Finite-size gap criteria for a 5-state chain with a matrix-product ground state

On an infinite chain with the states |0⟩, |1⟩, |2⟩, |3⟩, |4⟩, Ω has amplitudes ⋯A(s₁)A(s₂)⋯, where
A(0) = [[0,0,1], [0,0,−1], [1,1,0]]
A(1) = [[0,1,0], [1,−1,0], [0,0,1]]
A(2) = [[1,−1,0], [−1,−1,0], [0,0,0]]
A(3) = [[0,0,0], [1,−1,0], [0,0,1]]
A(4) = [[0,0,1], [0,0,−1], [1,−1,0]]
In H = Σhᵢ, each h projects 2 adjacent sites on the kernel of their density matrix in Ω. Bound the bulk gap Δ.

All bounds are rounded outwards (lower ones down, upper ones up). The percentage after “at least” comes from the printed bounds, and is rounded down.

The entries of A(s₁)A(s₂) give the 2-site states that occur in Ω:
(1,1): |00⟩ + |04⟩ + |11⟩ − |12⟩ + |13⟩ − |21⟩ + 2|22⟩ − |23⟩ + |40⟩ + |44⟩
(1,2): |00⟩ − |04⟩ − |11⟩ − |12⟩ − |13⟩ + 2|21⟩ + |23⟩ + |40⟩ − |44⟩
(1,3): |01⟩ + |03⟩ − |10⟩ − |14⟩ + 2|20⟩ + 2|24⟩ + |41⟩ + |43⟩
(2,1): −|00⟩ − |04⟩ − |11⟩ + 2|12⟩ − |13⟩ − |21⟩ − |23⟩ − |31⟩ + 2|32⟩ − |33⟩ − |40⟩ − |44⟩
(2,2): −|00⟩ + |04⟩ + 2|11⟩ + |13⟩ + 2|22⟩ + |23⟩ + 2|31⟩ + |33⟩ − |40⟩ + |44⟩
(2,3): −|01⟩ − |03⟩ + 2|10⟩ + 2|14⟩ + 2|30⟩ + 2|34⟩ − |41⟩ − |43⟩
(3,1): |01⟩ + |03⟩ + |10⟩ + |14⟩ + |30⟩ + |34⟩ − |41⟩ + 2|42⟩ − |43⟩
(3,2): −2|02⟩ − |03⟩ + |10⟩ − |14⟩ + |30⟩ − |34⟩ + 2|41⟩ + |43⟩
(3,3): |11⟩ + |13⟩ + |31⟩ + |33⟩ + 2|40⟩ + 2|44⟩
They span 9 of 25 dimensions. Products of length 2 span all 3×3 matrices and 3 sites have exactly 9 zero-energy states. So on any longer stretch those differ only by their end indices, and Ω is the infinite chain's only one. The range of h is the orthogonal complement, spanned by these vectors:
|00⟩ − |04⟩ − |40⟩ + |44⟩; |11⟩ − |13⟩ − |31⟩ + |33⟩; |00⟩ + |04⟩ − |11⟩ + |12⟩ + |31⟩; |00⟩ + |11⟩ + |12⟩ + |23⟩ − |31⟩; |04⟩ − 2|13⟩ + |44⟩; |04⟩ − |11⟩ + |13⟩ + |23⟩ − |31⟩ + |32⟩ + |33⟩; |11⟩ − |12⟩ − |22⟩ − |23⟩ + |31⟩ + |32⟩ − |44⟩; |04⟩ + |11⟩ + |12⟩ + 2|21⟩ − |23⟩ − |31⟩
|20⟩ − |24⟩; |02⟩ + |10⟩ − |14⟩; |02⟩ + |30⟩ − |34⟩; |01⟩ − |02⟩ − |41⟩ − |42⟩; |02⟩ − |03⟩ + |42⟩ + |43⟩; |01⟩ + |02⟩ − |03⟩ + |41⟩ − |43⟩; |10⟩ + |14⟩ + |20⟩ − |30⟩ − |34⟩; |01⟩ + |02⟩ + |03⟩ + |10⟩ + |14⟩ − |20⟩ + |41⟩ − |42⟩ + |43⟩

H² is H plus anticommutators, and only those of overlapping terms can be negative. Projectors obey {h₁,h₂} ≥ −c(h₁ + h₂), where c² is the largest eigenvalue x < 1 of h₁h₂. Its distinct blocks with such an x above 0:
On the 62 states connected to |000⟩ h₁ and h₂ have ranks 40 and 40; x = 0.870
On the 63 states connected to |001⟩ h₁ and h₂ have ranks 40 and 40; x = 0.908
So c ≤ 0.953: H² ≥ (1 − 2c)H has coefficient −0.906 and fails.

Finite-size criteria. Let εₘ be the least nonzero level of m consecutive terms. Here ε₃ ≥ 0.0662, so for weights wⱼ the translates of (Σwⱼhⱼ)² sum to at least ε₃(Σwⱼ)²H/3, by Cauchy–Schwarz. That sum counts the products of terms n apart with weight qₙ = Σwⱼwⱼ₊ₙ. Compared with q₁H², it lacks only products of commuting terms, which are ≥ 0, and h² = h bounds its excess.
Knabe's flat weights: w = (1, 1, 1), q = (3, 2, 1), so 2H² + H ≥ (3²/3)·0.0662H, which is empty unless ε₃ > 1/3.
Gosset and Mozgunov's j(m + 1 − j): w = (3, 4, 3), q = (34, 24, 9), so 24H² + 10H ≥ (10²/3)·0.0662H, which is empty unless ε₃ > 3/10.

The transfer map E(X) = ΣA(s)XA(s)ᵀ is [[1,−1,−1,2,2], [−1,−1,2,0,−2], [−1,2,−1,0,−2], [3,−1,−1,3,2], [2,0,0,2,2]] on X₁₁,X₁₂,X₂₁,X₂₂,X₃₃ and [[0,1,2,0], [2,−2,−2,0], [2,0,0,1], [−2,0,2,−2]] on X₁₃,X₂₃,X₃₁,X₃₂. From (x + 4)(x + 3)(x + 2)(x + 1)x(x − 2)(x − 7)(x² − x + 2) = 0 its top eigenvalue is λ = 7, with left eigenvector L = [[44,−15,0], [−15,46,0], [0,0,48]] and right R = [[2,−1,0], [−1,3,0], [0,0,2]]. The next in modulus is −4, so the correlation length is 1.79.

One site has density matrix [[384,0,0,0,192], [0,670,−205,478,0], [0,−205,416,−59,0], [0,478,−59,418,0], [192,0,0,0,576]]/2464. A single mode Σₓe^(ikx)(Oₓ − ⟨O⟩)Ω is orthogonal to Ω, so Δ is at most its energy f/S, where f and S are the Fourier sums over all x of ⟨O₀†HOₓ⟩ and of the connected Cₓ = ⟨O₀†Oₓ⟩. Cₓ and S come from unrounded values. The 9 best distinct bounds from the |s⟩⟨t|, with k the best multiple of π/2 or π/3 for each O:
O | ⟨O⟩ | C₀, C₁, C₂ | f | k | S | Δ ≤
|0⟩⟨1| | 0 | 335/1232, −157/8624, 0.00495 | 0.2601 − 0.005809 cos k | π | 0.3246 | 0.820
|1⟩⟨2| | −0.0832 | 0.162, −0.0192, 0.0181 | 0.208 + 0.00296 cos k | π | 0.262 | 0.783
|1⟩⟨4| | 0 | 18/77, −445/8624, 0.0357 | 0.291 + 0.000441 cos k | π | 823/1617 | 0.571
|2⟩⟨1| | −0.0832 | 0.265, −0.0192, 0.0181 | 0.180 + 0.0353 cos k | π | 0.365 | 0.397
|2⟩⟨2| | 13/77 | 832/5929, 183/5929, −0.00386 | 0.118 + 0.0219 cos k | 0 | 0.194 | 0.722
|2⟩⟨3| | −59/2464 | 0.169, −0.0114, 0.00980 | 0.121 + 0.0160 cos k | π | 0.224 | 0.469
|2⟩⟨4| | 0 | 18/77, 0, 59/4312 | 0.2039 − 0.02273 cos k | 0 | 0.2623 | 0.691
|4⟩⟨1| | 0 | 335/1232, −445/8624, 0.0357 | 0.271 + 0.0384 cos k | π | 0.547 | 0.426
|4⟩⟨3| | 0 | 19/112, −145/4312, 13/784 | 0.1694 − 0.004687 cos k | π | 0.3166 | 0.550
Optimizing a plane wave of one tensor B that replaces the A's on 1, 2, 3 sites (36, 180, 900 parameters, 6 s) gives Δ ≤ 0.0574, 0.0490, 0.0478 at k = π.

The lower bounds from each length follow, but no length makes a finite-size criterion positive. A semidefinite program also looks for a γ for which H² − γH splits into positive m-term pieces and positive distant products, so Δ ≥ γ.
m | largest matrix | εₘ ≥ | unknowns in the program | γ | seconds
2 | 63 | 0.0472 | 72 | fails (≈ −0.34) | 0.09
3 | 313 | 0.0662 | – | not run | 0.1

So Δ ≤ 0.0478, and none of these lower bounds is positive. The level ε₃ exceeds Δ by at least 38%.